Testing a 2-RDM bound against second-order perturbation theory: two C–N π bonds and one lone pair of Zn(CN)H₂⁻

Zn(CN)H₂⁻, trigonal planar at the metal. It lies in the yz plane. Bond lengths in Å: C–N 1.17. We keep 6 electrons in 6 localized RHF/def2-SVP orbitals, and freeze the other 40. Filled in the mean field: 1 = sp(N), 2 = πx(C–N), 3 = πy(C–N). Empty: 4 = πx*(C–N), 5 = πy*(C–N), 6 = outer sp(N). Outer orbitals lie beyond the valence shells.

H = Σ h_pq E_pq + ½ Σ (pq|rs)(E_pq E_rs − δ_qr E_ps), where E_pq = a_p†a_q + b_p†b_q, and a and b annihilate up and down electrons. Our bounds are for this finite model, defined by these rounded integrals, with h_pq = h_qp, (pq|rs) = (qp|rs) = (rs|pq) and all others zero. All energies are in millihartree.
h11 = −3009, h22 = −2631, h33 = −2656, h44 = −2253, h55 = −2225, h66 = −1590, h16 = 532, h24 = 404, h35 = 397
(11|11) = 750, (11|22) = 475, (11|33) = 485, (11|44) = 486, (11|55) = 478, (11|66) = 610, (22|22) = 515, (22|33) = 477, (22|44) = 520, (22|55) = 481, (22|66) = 408, (33|33) = 524, (33|44) = 485, (33|55) = 521, (33|66) = 416, (44|44) = 563, (44|55) = 518, (44|66) = 415, (55|55) = 563, (55|66) = 408, (66|66) = 535
(12|12) = 39, (13|13) = 41, (14|14) = 52, (15|15) = 49, (16|16) = 135, (23|23) = 21, (24|24) = 149, (25|25) = 15, (26|26) = 14, (34|34) = 15, (35|35) = 148, (36|36) = 14, (45|45) = 22, (46|46) = 16, (56|56) = 15
(11|16) = −186, (11|24) = −164, (11|35) = −163, (22|16) = −87, (22|24) = −40, (22|35) = −34, (33|16) = −91, (33|24) = −41, (33|35) = −46, (44|16) = −101, (44|24) = −11, (44|35) = −11, (55|16) = −97, (55|24) = −5, (55|35) = −3, (66|16) = −131, (66|24) = −126, (66|35) = −126
(12|14) = −42, (12|26) = −4, (12|46) = 13, (13|15) = −42, (13|36) = −5, (13|56) = 13, (14|26) = 8, (14|46) = −15, (15|36) = 8, (15|56) = −14, (16|24) = 65, (16|35) = 66, (23|25) = −2, (23|34) = −3, (23|45) = 19, (24|35) = 119, (25|34) = 15, (25|45) = 1, (26|46) = −13, (36|56) = −13

To see why a bound on the energy E of the lowest singlet is loose, we weaken the correlation. Let F = Σ ε_p n_p, where ε is the diagonal of the Fock matrix, and replace H by F + λ(H − F). Does the bound get the energy right to second order in λ, and which conditions make it do so? The variational 2-RDM (two-electron reduced density matrix) lower bound, or bootstrap, is a semidefinite program. Its unknowns are the one- and two-body moments (expectation values), and it minimizes ⟨H⟩ under conditions that the true state meets. The moments that it finds, the minimizer, need not be those of any state. They can be taken real, and averaged over spin rotations and the changes of orbitals' signs that leave H unchanged. We start with the sum rules ⟨N⟩ = 6, ⟨E_pq N⟩ = 6⟨E_pq⟩ and ⟨S²⟩ = 0, and with ⟨O†O⟩ ≥ 0 for every O that removes two electrons (the P condition), adds two (Q) or moves one (G). At each step we try further conditions, shortlist them by their results, and from that list keep the cheapest that gains at least nine tenths as much as the best, as λ → 0 when we aim at weak coupling and otherwise at λ = 1.

For orbital 1, say, α1 = a1†a1, β1 = b1†b1, α1′ = 1 − α1, n1 = E11, m1 = 2 − n1, S1 is its spin, and z1, s1 and d1 project on zero, single and double occupation. A configuration lists the number of electrons in each orbital. The upper bound comes from a trial state, here the lowest singlet eigenvector, at −9349.881. Its main configurations, with their weights rounded down, are 222000 93.7%, 211110 2.0%, 202200 1.5%, 220020 1.4%, 022002 0.30%, 121011 0.21%. Numbers are computed in floating point unless they are called proved. Proved bounds are rounded outwards. Unproved energies and gains can be off by 1 in their last digit, as we round them so that they add up. Working uses the printed numbers, an expectation value given without working uses the unrounded moments, and a 0 may be a small number rounded.

The ε_p = h_pp + Σ_i [2(pp|ii) − (pi|pi)], summed over filled i, are −419, −272, −270, 513, 523 and 1115. The mean-field determinant has ⟨H⟩ = −9257.
Second-order perturbation theory lowers the energy by λ² times the sum over excitations of a squared matrix element divided by the rise in F. That is 4(119² − 119·15 + 15²)/1578 ≈ 31.94 for 23→45, 149²/1570 ≈ 14.14 for 22→44, 148²/1586 ≈ 13.81 for 33→55, 4(8² − 8·66 + 66²)/2327 ≈ 6.69 for 13→56, 4(8² − 8·65 + 65²)/2319 ≈ 6.50 for 12→46, 135²/3068 ≈ 5.94 for 11→66, 52²/1864 ≈ 1.45 for 11→44, 49²/1884 ≈ 1.27 for 11→55 and 0.43 for the rest, which add up to 82.17.

At λ = 1, ½ and ¼, the lowest singlet's energy less the determinant's, divided by λ², is −92.881, −86.346 and −84.076. The gaps that P, Q and G leave, divided by λ², are 4.761, 2.184 and 1.571. Their limit as λ → 0 comes from another semidefinite program, for the first- and second-order changes in the moments, and is 1.298. It isn't zero, so P, Q and G get even the second-order energy wrong.

Step 1. We aim at weak coupling, and look at λ = ¼, with the lowest eigenvector there as the trial state. We show a few of the moments, rounded, in units of 10⁻⁵. We mostly pick ones that differ a lot from the trial state's, or that a test below depends on.
moment | meaning | trial state | minimizer
m1 | holes in sp(N) | 81 | 76
z1 | sp(N) empty | 23 | 30
m1m2 | holes in sp(N) times holes in πx(C–N) | 17 | 63
n4n6 | electrons in πx*(C–N) times electrons in outer sp(N) | 17 | 67
n5n6 | electrons in πy*(C–N) times electrons in outer sp(N) | 17 | 65
E61² | a pair from sp(N) to outer sp(N) | −2316 | −2532
E52E43 | electrons from πx(C–N) to πy*(C–N) and from πy(C–N) to πx*(C–N) | 2674 | 2340
Against the trial state, the minimizer changes the terms of H that move no electrons by +0.111. Among the others, it saves most on moving two electrons from πx(C–N) and πy(C–N) to πx*(C–N) and πy*(C–N) (−0.096), then a pair from sp(N) to outer sp(N) (−0.073), then a pair from sp(N) to πx*(C–N) (−0.037).
With K = n4 + n5 + n6 electrons excited, ⟨K(K − 1)⟩/⟨K⟩ would be 1 for double excitations alone. It is 1.01 in the trial state and 1.39 in the minimizer, whose excitations come in larger bunches.

To leading order, a double excitation's probability is the square of its amplitude, the moment that moves two electrons from given filled to given empty spin orbitals. So the sum of those squares, divided by half the number of excited electrons, should be at most 1 to that order. It is 0.998 in the trial state and 1.030 in the minimizer, which gets more amplitude than it pays for in excited electrons.

To find the numbered tests, we scan thousands of simple inequalities at the minimizer, and pick a few that it breaks, favouring short ones with a large estimated gain.

(1) W = 3 S1·S6 − S1·S5 vanishes unless sp(N) has an unpaired electron. If only orbital 6 has one too, W ≥ −9/4, and if only 5 has, W ≥ −¼. If both have, W is ½ in the quartet and −½ ± ½√13 in the doublets. So, rounding down, W ≥ −(19/8) s1.
⟨(19/8) s1 + 3 S1·S6 − S1·S5⟩ = (19/8)(16) + 3(−18) − 2 = −18, which is impossible. The trial state gives 4.3. Mixing in 18/22.3 ≈ 81% of the trial state would repair it, so alone it can close at most that much of the gap.

(2) X = β1′ + α6 − α1′ takes integer values, so X(X − 1) ≥ 0.
⟨½X(X − 1)⟩ = ⟨α1′ − α1′β1′ − α1′α6 + β1′α6⟩ = 38 − 30 − 37 + 25 = −4, which is impossible. The trial state gives 0.4.

Erdahl's T1 condition is ⟨O†O + OO†⟩ ≥ 0 for any sum O of products of three annihilators. The three-body terms cancel. T2 is like T1, but for products of a creator followed by two annihilators. T2′ extends T2 by letting each of its two squares add its own single annihilators, on any of the same orbitals, to O. Braces limit O to some orbitals. Three sets in braces give the orbitals for each of O's three factors. Doublet or quartet limits O to that spin. We can ask that a few orbitals have a positive reduced density matrix, with only the electron numbers and spins that the other orbitals can complete. Its higher moments are new unknowns, shared with any other condition on those orbitals.
A condition's cost is its number of Lagrange multipliers: one for an equation or inequality, and r(r + 1)/2 for each spin block with r rows, which makes 2034 for P, Q and G.
Several candidates are chosen in advance, with each factor on all the filled or all the empty orbitals. They include two blocks of T2′ that we already expect, together, to get the second order right. To search for good orbitals for another condition, we estimate the gains of many choices at the λ that we look at, solve with up to three of the most promising, and list the best at that λ. Other candidates may just take the orbitals of a numbered test. In all we solve with 19 conditions, and list 12.
condition | cost | gap/λ² at 1 | at ½ | at ¼ | as λ → 0
(1) alone | 1 | 4.593 | 1.875 | 1.265 | 1.007
(2) alone | 1 | 4.593 | 1.737 | 1.087 | 0.801
T1 on {1,2,3}{4,5,6}{4,5,6} | 423 | 3.894 | 1.439 | 0.879 | 0.656
T2 on {1,2,3}†{4,5,6}{4,5,6} | 423 | 4.761 | 2.184 | 1.571 | 1.298
T2′ on {1,4,6} | 606 | 4.484 | 1.621 | 0.997 | 0.756
T2′ on {1,6}†{1,2,4}{1,2,6} | 744 | 4.099 | 1.360 | 0.764 | 0.529
T2′ on {1,2,3}†{4,5,6}{4,5,6} | 825 | 3.777 | 1.051 | 0.451 | 0.140
T2′ on {4,5,6}†{1,2,3}{1,2,3} | 825 | 3.895 | 1.244 | 0.549 | 0.092
density matrix of {1,4,5,6} | 860 | 3.868 | 1.136 | 0.501 | 0.250
T2′ on {1,2,3}†{4,5,6}{4,5,6} plus T2′ on {4,5,6}†{1,2,3}{1,2,3} | 1650 | 3.714 | 0.970 | 0.343 | 0.000
T2 on {1,2,3}†{1,2,3}{4,5,6} | 1863 | 3.319 | 1.025 | 0.491 | 0.286
doublet T1 | 2485 | 2.434 | 0.681 | 0.262 | 0.116
The cheapest that gets the second order right, to these digits, is T2′ on {1,2,3}†{4,5,6}{4,5,6} plus T2′ on {4,5,6}†{1,2,3}{1,2,3}. We keep T2′ on {4,5,6}†{1,2,3}{1,2,3}.

Step 2. We aim at weak coupling, and look at λ = ¼, with the lowest eigenvector there as the trial state.
moment | meaning | trial state | minimizer
m1 | holes in sp(N) | 81 | 76
m1m2 | holes in sp(N) times holes in πx(C–N) | 17 | 61
m2n5 | holes in πx(C–N) times electrons in πy*(C–N) | 133 | 160
n5n6 | electrons in πy*(C–N) times electrons in outer sp(N) | 17 | 52
E42E53 | electrons from πx(C–N) to πx*(C–N) and from πy(C–N) to πy*(C–N) | −7102 | −7140
⟨K(K − 1)⟩/⟨K⟩ is 1.34, against 1.01 in the trial state.

The ratio of squared amplitudes to excited pairs is now 0.999.

(3) W = 3 S1·S6 − S1·S4 vanishes unless sp(N) has an unpaired electron. If only orbital 6 has one too, W ≥ −9/4, and if only 4 has, W ≥ −¼. If both have, W is ½ in the quartet and −½ ± ½√13 in the doublets. So, rounding down, W ≥ −(19/8) s1.
⟨(19/8) s1 + 3 S1·S6 − S1·S4⟩ = (19/8)(26) + 3(−22) − 3 = −7.25, which is impossible. The trial state gives 4.3. So alone it can close at most 7.25/11.55 ≈ 63% of the gap.

(4) This tests the amplitude for moving two electrons from πy(C–N) and πx*(C–N) to πx(C–N) and πy*(C–N) with the T1 operators u = a3a4b5, v = a2a5b5 and w = b1a4a6, writing (u,v) for ⟨u†v + vu†⟩.
(u,u) = ⟨α3α4β5 + α3′α4′β5′⟩ = ⟨α3′ − α3′α4 − α3′β5 + α4β5⟩ = 138 − 34 − 68 + 46 = 82
(v,v) = ⟨α2α5β5 + α2′α5′β5′⟩ = ⟨α2′ − α2′α5 − α2′β5 + α5β5⟩ = 139 − 35 − 45 + 69 = 128
(w,w) = ⟨β1α4α6 + β1′α4′α6′⟩ = ⟨β1′ − β1′α4 − β1′α6 + α4α6⟩ = 38 − 19 − 17 + 11 = 13
(u,v) = ⟨a2†a5†a4a3⟩ = −104
(u,w) = ⟨−a6†b1†b5a3⟩ = 11
(v,w) = 0
For O = 4u + 3v − 2w, (O,O) = 16(82) + 9(128) + 4(13) + 24(−104) − 16(11) − 12(0) = −156, which is impossible. The trial state gives 61.

condition | cost | gap/λ² at 1 | at ½ | at ¼ | as λ → 0
(3) alone | 1 | 3.870 | 1.198 | 0.526 | 0.092
T2 on {1}†{1}{6} | 4 | 3.873 | 1.130 | 0.450 | 0.042
T1 on {4,5}{5,6}{1,2,3} | 276 | 3.582 | 1.122 | 0.511 | 0.092
T1 on {1,2,3}{4,5,6}{4,5,6} | 423 | 3.467 | 1.013 | 0.447 | 0.092
T2′ on {1,2,3}†{4,5,6}{4,5,6} | 825 | 3.714 | 0.970 | 0.343 | 0.000
density matrices of {1,3,5,6} and {1,4,5,6} | 1720 | 2.864 | 0.695 | 0.215 | 0.004
T2′ on {2,3,4,5}†{2,3,4}{2,3,5} | 2380 | 3.479 | 1.123 | 0.495 | 0.092
all of T1 | 2695 | 2.218 | 0.562 | 0.180 | 0.034
The cheapest that gets the second order right, to these digits, is T2′ on {1,2,3}†{4,5,6}{4,5,6}. We keep T2′ on {1,2,3}†{4,5,6}{4,5,6}.

Step 3. We aim at full strength, and look at λ = 1. The unit is now 10⁻⁴.
moment | meaning | trial state | minimizer
m1m2 | holes in sp(N) times holes in πx(C–N) | 34 | 153
m3n5 | holes in πy(C–N) times electrons in πy*(C–N) | 871 | 973
S2·S3 | spin correlation of πx(C–N) and πy(C–N) | −65 | −105
E42E53 | electrons from πx(C–N) to πx*(C–N) and from πy(C–N) to πy*(C–N) | −2734 | −2901
E53E24 | electrons from πy(C–N) to πy*(C–N) and from πx*(C–N) to πx(C–N) | 708 | 791
Against the trial state, the minimizer changes the terms of H that move no electrons by +7.46. Among the others, it saves most on moving two electrons from πx(C–N) and πy(C–N) to πx*(C–N) and πy*(C–N) (−4.00), then a pair from πy(C–N) to πy*(C–N) (−1.40), then a pair from sp(N) to outer sp(N) (−1.36).
⟨K(K − 1)⟩/⟨K⟩ is 1.45, against 1.12 in the trial state.

(5) This tests the amplitude for moving two electrons from πy(C–N) and πx*(C–N) to πx(C–N) and πy*(C–N) with the T2 operators u = b2†a3b5, v = b2†a1b6 and w = b4†a5b5.
(u,u) = ⟨β2′α3β5 + β2α3′β5′⟩ = ⟨α3′ − β2′α3′ + β2′β5 − α3′β5⟩ = 303 − 107 + 56 − 191 = 61
(v,v) = ⟨α1β2′β6 + α1′β2β6′⟩ = ⟨α1′ − α1′β2′ − α1′β6 + β2′β6⟩ = 95 − 41 − 49 + 26 = 31
(w,w) = ⟨β4′α5β5 + β4α5′β5′⟩ = ⟨β4 − β4α5 − β4β5 + α5β5⟩ = 323 − 111 − 57 + 189 = 344
(u,v) = ⟨a1†b6†b5a3⟩ = −23
(u,w) = ⟨−a5†b2†b4a3⟩ = −154
(v,w) = 0
For O = 2u + v + w, (O,O) = 4(61) + 31 + 344 + 4(−23) + 4(−154) + 2(0) = −89, which is impossible. The trial state gives 72. So alone it can close at most 89/161 ≈ 55% of the gap.

Three-positivity is ⟨O†O⟩ ≥ 0 for every O with terms of degree one and three, with the three-body moments as new unknowns.
We solve with 11 conditions, and list 6.
condition | cost | gap/λ² at 1 | at ½ | at ¼ | as λ → 0
(5) alone | 1 | 3.660 | 0.962 | 0.342 | 0.000
T1 on {1,2,3}{4,5,6}{4,5,6} | 423 | 3.430 | 0.852 | 0.294 | 0.000
three-positivity on {1,3,5} | 1094 | 3.616 | 0.958 | 0.339 | 0.000
T2 on {1,2,3}†{1,2,3}{4,5,6} | 1863 | 3.099 | 0.792 | 0.263 | 0.000
T2′ on {1,3,5,6} | 2928 | 3.269 | 0.813 | 0.268 | 0.000
T2 on {1,2,3}†{1,2,3,6}{1,4,5,6} | 4350 | 2.983 | 0.769 | 0.256 | 0.000
We keep T2 on {1,2,3}†{1,2,3,6}{1,4,5,6}.

Step 4. We aim at full strength, and look at λ = 1.
moment | meaning | trial state | minimizer
d6 | outer sp(N) doubly occupied | 33 | 41
m1m2 | holes in sp(N) times holes in πx(C–N) | 34 | 86
m1n4 | holes in sp(N) times electrons in πx*(C–N) | 83 | 142
S2·S6 | spin correlation of πx(C–N) and outer sp(N) | 5 | 1
E42E53 | electrons from πx(C–N) to πx*(C–N) and from πy(C–N) to πy*(C–N) | −2734 | −2884
Against the trial state, the minimizer changes the terms of H that move no electrons by +6.03. Among the others, it saves most on moving two electrons from πx(C–N) and πy(C–N) to πx*(C–N) and πy*(C–N) (−3.53), then an electron from πx(C–N) to πx*(C–N) (−1.15), then a pair from πy(C–N) to πy*(C–N) (−1.11).

(6) This tests the amplitude for moving two electrons from sp(N) and πx*(C–N) to πx(C–N) and outer sp(N) with the T2 operators u = b6†a2a6, v = b4†a1a6 and w = b6†a1a4.
(u,u) = ⟨α2α6β6′ + α2′α6′β6⟩ = ⟨α6 − α2′α6 + α2′β6 − α6β6⟩ = 62 − 16 + 17 − 41 = 22
(v,v) = ⟨α1β4′α6 + α1′β4α6′⟩ = ⟨α6 + α1′β4 − α1′α6 − β4α6⟩ = 62 + 36 − 61 − 18 = 19
(w,w) = ⟨α1α4β6′ + α1′α4′β6⟩ = ⟨α4 − α1′α4 + α1′β6 − α4β6⟩ = 320 − 35 + 42 − 18 = 309
(u,v) = ⟨−a1†b6†b4a2⟩ = 16
(u,w) = ⟨a2†a6†a4a1⟩ = −86
(v,w) = ⟨−a6†b6†b4a4⟩ = −32
For O = 4u − v + w, (O,O) = 16(22) + 19 + 309 − 8(16) + 8(−86) − 2(−32) = −72, which is impossible. The trial state gives 61.

We solve with 5 conditions, and list 4.
condition | cost | gap/λ² at 1 | at ½ | at ¼ | as λ → 0
density matrix of {1,2,4,6} | 860 | 2.588 | 0.649 | 0.189 | 0.000
T2 on {1,2,3}†{1,2,3}{4,5,6} | 1863 | 2.983 | 0.769 | 0.256 | 0.000
doublet T1 | 2485 | 2.129 | 0.520 | 0.139 | 0.000
T2 on {1,2,3,5,6}†{1,2,5,6}{1,2,4,5,6} | 8535 | 2.646 | 0.670 | 0.207 | 0.000
We keep doublet T1.

At λ = 1 the gap is now 2.129, and the error in the second-order energy has gone from 1.298 to 0.000. Leaving out each addition in turn would lose 0.008, 0.020, 0.080 and 0.854 at λ = 1. For comparison, P, Q and G would leave 2.434 with all of T1 at a cost of 2695, or 0.676 with all of T2′ at a cost of 30201.

For the conditions that we kept, the Lagrange multipliers write H as a constant plus terms with nonnegative expectation values (a sum-of-squares certificate, too long to print). Rounding them and the trial state, checking in exact arithmetic and rounding the result outwards proves −9352.010 ≤ E ≤ −9349.880.
Evaluating the certificate in the trial state shows where the remaining gap is, rounded so as to add up: 0.037 in P, 0.385 in Q, 1.204 in G, 0.009 in T2′ on {4,5,6}†{1,2,3}{1,2,3}, 0.193 in T2′ on {1,2,3}†{4,5,6}{4,5,6}, 0.050 in T2 on {1,2,3}†{1,2,3,6}{1,4,5,6} and 0.251 in doublet T1.